# Turning a rounded numerical certificate into a proof: 2 electrons in 3 orbitals of methyl hypochlorite with its C–H4, C–H5 and C–H6 bonds stretched to 2.20 Å

Methyl hypochlorite (CH₃ClO, SMILES COCl), with its C–H4, C–H5 and C–H6 bonds stretched from 1.09 to 2.20 Å. We keep 2 electrons in 3 localized RHF/6-31G* orbitals, and freeze the other 32. Filled in the mean field: 1 = σ(H4–C–H6). Empty: 2 = s(C) − s(H4) − s(H5) − s(H6), 3 = σ*(H4–C–H6).

H = Σ h_pq E_pq + ½ Σ (pq|rs) (E_pq E_rs − δ_qr E_ps), where E_pq = a†_p↑ a_q↑ + a†_p↓ a_q↓. It is defined by these rounded integrals, in units of 10 millihartree, with h_pq = h_qp and (pq|rs) = (qp|rs) = (rs|pq). Any others are zero.
h11 = −69, h22 = −56, h33 = −46
(11|11) = 33, (11|22) = 31, (11|33) = 34, (22|22) = 32, (22|33) = 31, (33|33) = 46
(12|12) = 11, (13|13) = 9, (23|23) = 7
(22|13) = 2, (33|13) = −9
(12|23) = 7

Proved bounds are rounded outwards, and the gaps between them come from the printed numbers. Means, estimates and other approximate numbers below are rounded one at a time, so a list of them can miss its exact total in the last digit, and one that shows as zero may just be small.

Let E be the lowest energy of 2 electrons with total spin 0. A numerical solver can find a sum of squares that nearly equals H − L, but its output is inexact, so it proves nothing as it stands. The aim is to repair it while giving up as little of L as possible. We keep very few digits here, so that the cost of each step shows.

## A trial state

H is small enough to diagonalize numerically, so we use the ground state and its energy to choose a short trial state, allowing up to nine configurations and 30 determinants in all. For an upper bound, mix these configurations, where |↑0↓⟩ means a†_1↑ a†_3↓ acting on the vacuum, and so on:
φ1 = |200⟩
φ2 = |020⟩
φ3 = |002⟩
φ4 = |↑0↓⟩ − |↓0↑⟩
The determinant |200⟩ has the energy −2·69 + 33 = −105. By the Slater–Condon rules, the lower triangle of ⟨φi|H + 105|φj⟩ is
φ1: 0
φ2: 11, 25
φ3: 9, 7, 59
φ4: 0, 14, −18, 66
Take ψ = 100 φ1 − 37 φ2 − 9 φ3 + 5 φ4. Then ⟨ψ|H + 105|ψ⟩ = −55844 and ⟨ψ|ψ⟩ = 11500, so E ≤ −105 − 55844/11500 ≤ −109.85.

## The solver's answer

Let e_pqrs = E_pq E_rs − δ_qr E_ps, n_p = E_pp and T_pq = E_pq + E_qp, with numbers in place of subscripts, as in e1123, let N count the electrons, and let S² be the square of their total spin. P_pp = a_p↓ a_p↑ and P_pq = a_q↓ a_p↑ + a_p↓ a_q↑ remove singlet pairs. R_pq = (√2 a_q↑ a_p↑, a_q↓ a_p↑ + a_q↑ a_p↓, √2 a_q↓ a_p↓) removes a triplet pair. S_pq = ½ a_p† σ a_q, with σ the Pauli matrices, is a spin vector. Products of vectors are summed over their components. We give the solver a small penalty, refined over three runs, that favours using fewer operators. The solver says that H − L ≈ Σ G_XY X†Y + Z, with L = −109.86, where
Z = (N − 2)(−54.9 + 17 n1 + 8.3 n2 + 20 n3 − 3.4 T13) + 1.1 S²
vanishes on the states in question. G should be positive semidefinite, which would make the first part a sum of squares. It has these blocks, shown by their lower triangles.

Block 1:
P11: 3.1
P22: 7.2, 18
P33: 4.3, 8.7, 7.8
P13: −0.4, 2.2, −4.5, 8.7

Block 2:
P12: 6.7
P23: 4.5, 3

Block 3:
n1: 0
E13: −0.3, 6.5
E31: 0, 0.6, 0
n3: 0, 0.3, 0, 0

Block 4:
E12: 5.8
E21: 1.9, 0.6
E23: 5.1, 1.7, 4.6
E32: −0.9, −0.3, −0.8, 0.2

Block 5:
S11: 1.7
S13: −6.1, 22.6
S22: 1.1, −4, 0.7
S31: 0.6, −2.4, 0.4, 0.2
S33: −0.6, 2.1, −0.4, −0.2, 0.2

## What is wrong with it

First, the identity isn't exact. To find the error ε = H − L − Z − Σ G X†Y, put everything in normal order, using
P_pr†P_qs = e_pqrs + e_psrq, halved for each P with two equal indices
E_qp†E_rs = e_pqrs + δ_qr E_ps
S_qp†S_rs = ¾ δ_qr E_ps − ¼ e_pqrs − ½ e_psrq
An operator and its adjoint have the same mean in a real state, so we count them together. For example, here are a few coefficients in H, less those in Z and in each block that has them:
e1122: 31 − 24.75 − 6.7 + 0.55 = 0.1
e1221: 11 + 1.1 − 6.7 − 6.4 + 1.1 = 0.1
e1223: 14 − 9 − 1.6 − 3.6 = −0.2
e2222: 16 − 7.475 − 9 + 0.525 = 0.05
e2332: 7 + 1.1 − 3 − 4.8 − 0.4 = −0.1
Altogether,
ε = 0.06 + 0.05 E11 − 0.15 E13 − 0.15 E22 − 0.125 E33 + 0.05 e1111 − 0.05 e1113 + 0.1 e1122 − 0.05 e1133 + 0.1 e1221 − 0.2 e1223 − 0.1 e1313 + 0.05 e1333 + 0.05 e2222 + 0.05 e2233 − 0.1 e2323 − 0.1 e2332 + 0.075 e3333

Second, an optimal G has eigenvalues at zero, and rounding pushes some of them below it. The blocks' lowest eigenvalues, rounded down and checked exactly, are −0.045, −0.016, −0.083, −0.029 and −0.074.

## The crudest repair

The mean of each E is at most 2 in size, and that of each e at most 4. Adding up the sizes of the coefficients gives ε ≥ 0.06 − 2·0.475 − 4·1.075 = −5.19. A block whose lowest eigenvalue is −η is at least −η Σ X†X, and each X†X is at most its largest eigenvalue:
block 1: Σ X†X ≤ 1 + 1 + 1 + 2 = 5
block 2: Σ X†X ≤ 2 + 2 = 4
block 3: Σ X†X ≤ 4 + 2 + 2 + 4 = 12
block 4: Σ X†X ≤ 2 + 2 + 2 + 2 = 8
block 5: Σ X†X ≤ 0.75 + 1.5 + 0.75 + 1.5 + 0.75 = 5.25
So E ≥ −109.86 − 5.19 − 5·0.045 − 4·0.016 − 12·0.083 − 8·0.029 − 5.25·0.074 = −116.9555.

## Using the number of pairs

That allows every term of ε to be as bad as the limits of 2 and 4 permit, all at once, although its mean in ψ is only about 0.20. A better way is to treat ε like a Hamiltonian. For a fixed number of particles it is a constant plus a sum over pairs, with its one-particle part shared among each particle's partners. So it is at least that constant, plus the number of singlet pairs times the lowest singlet eigenvalue of that two-particle matrix, and the same for triplets. Here the electrons form 1 singlet and 0 triplet pairs, and the 4 holes 3 and 3. With the eigenvalues rounded down,
by electrons, ε ≥ 0.06 − 0.388 = −0.328
by holes, ε ≥ 0.36 − 3·0.217 − 3·0.176 = −0.819

The same method applies to the sum of the terms −η Σ X†X, whose mean in ψ is about −0.65. By electrons, it is at least −0.757. By holes, it is at least −0.953 − 3·0.059 + 3·0.089 = −0.863. So E ≥ −109.86 − 0.328 − 0.757 = −110.945.

## Letting the pair blocks absorb the errors

An error only matters in the directions where G is nearly zero. Elsewhere G can absorb it for nothing. The blocks of P and R are themselves a two-particle matrix for electrons, and those of their adjoints are one for holes. So add ε, and the terms −η Σ X†X of all the other blocks, to one of these before taking its lowest eigenvalues.
With blocks 1 and 2, by electrons, the sum is at least 0.06 − 0.711 = −0.651.
So E ≥ −109.86 − 0.651 = −110.511.

## Raising only the cheap diagonal entries

Adding η to every diagonal entry of a block costs η times the mean of Σ X†X. It may be cheaper to raise only the entries that its negative directions need, and among those to prefer an X†X with a small mean in ψ.
In block 3 the means are about 3.48, 0.02, 1.75 and 0.03. Adding 0.04 for n1, 0.11 for E31 and 0.17 for n3 makes it positive.
In block 4 the means are about 0.24, 1.74, 0.02 and 0.24. Adding 0.04 for E21 makes it positive.
In block 5 the means are about 0.00, 0.01, 0.00, 1.30 and 0.00. Adding 0.06 for S11, 0.06 for S22, 0.09 for S31 and 0.02 for S33 makes it positive.
With these in place of the terms in η, the sum by electrons is at least 0.06 − 0.671 = −0.611. So E ≥ −109.86 − 0.611 = −110.471.

## Writing out the squares instead

Another way to make a block positive is to write it as explicit squares. Complete the square on its largest diagonal entry, round the coefficients, and repeat until only rounding errors are left. Squares are positive however they are rounded, and what is left of the block joins ε.
block 3: 6.5|E13 − 0.05 n1 + 0.09 E31 + 0.05 n3|²
block 4: 5.8|E12 + 0.33 E21 + 0.88 E23 − 0.16 E32|²
block 5: 22.6|S13 − 0.27 S11 − 0.18 S22 − 0.11 S31 + 0.09 S33|²
With no terms in η, the sum by electrons is then at least 0.06 − 0.207 = −0.147. So E ≥ −109.86 − 0.147 = −110.007.

## What each repair costs

| repair | loss from L, in millihartree |
| --- | --- |
| adding up the sizes | 71.0 |
| counting pairs | 10.8 |
| absorbing the errors | 6.51 |
| raising only the cheap entries | 6.11 |
| writing out the squares | 1.47 |

## Result

So, rounding outwards, −110.01 ≤ E ≤ −109.85 is proved for this Hamiltonian. The window is 0.16 wide (about 1.6 millihartree). Diagonalizing in floating point gives E ≈ −109.86, which isn't part of the proof.

# The same method for 2 electrons in 3 orbitals of methyl hypochlorite with its C–H4, C–H5 and C–H6 bonds stretched to 2.65 Å

Methyl hypochlorite (CH₃ClO, SMILES COCl), with its C–H4, C–H5 and C–H6 bonds stretched from 1.09 to 2.65 Å. We keep 2 electrons in 3 localized RHF/6-31G* orbitals, and freeze the other 32. Filled in the mean field: 1 = σ(H4–C–H6). Empty: 2 = s(H4) + s(H5) + s(H6), 3 = p(C).

H = Σ h_pq E_pq + ½ Σ (pq|rs) (E_pq E_rs − δ_qr E_ps), where E_pq = a†_p↑ a_q↑ + a†_p↓ a_q↓. It is defined by these rounded integrals, in units of 10 millihartree, with h_pq = h_qp and (pq|rs) = (qp|rs) = (rs|pq). Any others are zero.
h11 = −61, h22 = −53, h33 = −42, h13 = −3
(11|11) = 31, (11|22) = 28, (11|33) = 27, (22|22) = 31, (22|33) = 23, (33|33) = 48
(12|12) = 14, (13|13) = 7, (23|23) = 4
(11|13) = 3, (22|13) = 4, (33|13) = −10
(12|23) = 7

Let E be the lowest energy of 2 electrons with total spin 1.

## A trial state

H is small enough to diagonalize numerically, so we use the ground state and its energy to choose a short trial state, allowing up to nine configurations and 30 determinants in all. For an upper bound, mix these configurations, where |↑↑0⟩ means a†_1↑ a†_2↑ acting on the vacuum, and so on:
φ1 = |↑↑0⟩
φ2 = |0↑↑⟩
The determinant |↑↑0⟩ has the energy −61 − 53 + 28 − 14 = −100. By the Slater–Condon rules, the lower triangle of ⟨φi|H + 100|φj⟩ is
φ1: 0
φ2: 6, 24
Take ψ = 20 φ1 − 5 φ2. Then ⟨ψ|H + 100|ψ⟩ = −600 and ⟨ψ|ψ⟩ = 425, so E ≤ −100 − 600/425 ≤ −101.41.

## The solver's answer

The solver says that H − L ≈ Σ G_XY X†Y + Z, with L = −101.42, where
Z = (N − 2)(−51.7 + 15.6 n1 + 12.9 n2 + 8.3 n3 + 5 T13) + (S² − 2)
vanishes on the states in question. G should be positive semidefinite, which would make the first part a sum of squares. It has these blocks, shown by their lower triangles.

Block 1:
P11: 0.9
P22: 0.6, 6.1
P33: 3.8, 1, 16
P13: −1.6, −0.9, −6.7, 2.9

Block 2:
n1: 0.1
E13: −0.3, 4.5
n2: 0, −0.7, 0.2
E31: −0.1, 1.6, −0.3, 0.6
n3: 0.3, −6.1, 1.1, −2.2, 8.4

Block 3:
E12: 10.1
E21: 6.7, 4.8
E23: 6.3, 4.6, 4.4
E32: 2.4, 1.6, 1.5, 0.6

## What is wrong with it

First, the identity isn't exact.
For example, here are a few coefficients in H, less those in Z and in each block that has them:
e1133: 27 − 23.4 − 2.9 − 0.6 = 0.1
e1221: 14 + 1 − 14.9 = 0.1
e2222: 15.5 − 12.15 − 3.05 − 0.2 = 0.1
e2233: 23 − 20.7 − 2.2 = 0.1
e3333: 24 − 7.55 − 8 − 8.4 = 0.05
Altogether,
ε = 0.02 + 0.05 E11 − 0.2 E13 − 0.05 E22 − 0.05 E33 + 0.1 e1111 + 0.1 e1133 + 0.1 e1221 + 0.1 e2222 + 0.1 e2233 + 0.05 e3333

Second, an optimal G has eigenvalues at zero, and rounding pushes some of them below it. The blocks' lowest eigenvalues, rounded down and checked exactly, are −0.027, −0.034 and −0.013.

## The crudest repair

Adding up the sizes of the coefficients gives ε ≥ 0.02 − 2·0.35 − 4·0.55 = −2.88. A block whose lowest eigenvalue is −η is at least −η Σ X†X, and each X†X is at most its largest eigenvalue:
block 1: Σ X†X ≤ 1 + 1 + 1 + 2 = 5
block 2: Σ X†X ≤ 4 + 2 + 4 + 2 + 4 = 16
block 3: Σ X†X ≤ 2 + 2 + 2 + 2 = 8
So E ≥ −101.42 − 2.88 − 5·0.027 − 16·0.034 − 8·0.013 = −105.083.

## Using the number of pairs

That allows every term of ε to be as bad as the limits of 2 and 4 permit, all at once, although its mean in ψ is only about −0.12. A better way is to treat ε like a Hamiltonian. Here the electrons form 0 singlet and 1 triplet pairs, and the 4 holes 2 and 4. With the eigenvalues rounded down,
by electrons, ε ≥ 0.02 − 0.162 = −0.142
by holes, ε ≥ 1.02 − 2·0.238 − 4·0.307 = −0.684

The same method applies to the sum of the terms −η Σ X†X, whose mean in ψ is about −0.12. By electrons, it is at least −0.115. By holes, it is at least −0.543 − 2·0.05 + 4·0.096 = −0.259. So E ≥ −101.42 − 0.142 − 0.115 = −101.677.

## Letting the pair blocks absorb the errors

The blocks of P and R are themselves a two-particle matrix for electrons, and those of their adjoints are one for holes. So add ε, and the terms −η Σ X†X of all the other blocks, to one of these before taking its lowest eigenvalues.
With block 1, by electrons, the sum is at least 0.02 − 0.277 = −0.257.
So E ≥ −101.42 − 0.257 = −101.677.

## Raising only the cheap diagonal entries

In block 2 the means are about 0.94, 0.06, 1.00, 0.94 and 0.06. Adding 0.13 for E13 and 0.01 for n2 makes it positive.
In block 3 the means are about 0.06, 0.00, 0.00 and 0.94. Adding 0.03 for E21 makes it positive.
With these in place of the terms in η, the sum by electrons is at least 0.02 − 0.227 = −0.207. So E ≥ −101.42 − 0.207 = −101.627.

## Writing out the squares instead

block 2: 8.4|n3 + 0.04 n1 − 0.73 E13 + 0.13 n2 − 0.26 E31|²
block 3: 10.1|E12 + 0.66 E21 + 0.62 E23 + 0.24 E32|² + 0.52|E23 + 0.9 E21 − 0.01 E32|²
With no terms in η, the sum by electrons is then at least 0.02 − 0.027 = −0.007. So E ≥ −101.42 − 0.007 = −101.427.

## What each repair costs

| repair | loss from L, in millihartree |
| --- | --- |
| adding up the sizes | 36.6 |
| counting pairs | 2.57 |
| absorbing the errors | 2.57 |
| raising only the cheap entries | 2.07 |
| writing out the squares | 0.0700 |

## Result

So, rounding outwards, −101.43 ≤ E ≤ −101.41 is proved for this Hamiltonian. The window is 0.02 wide (about 0.20 millihartree). Diagonalizing in floating point gives E ≈ −101.42, which isn't part of the proof.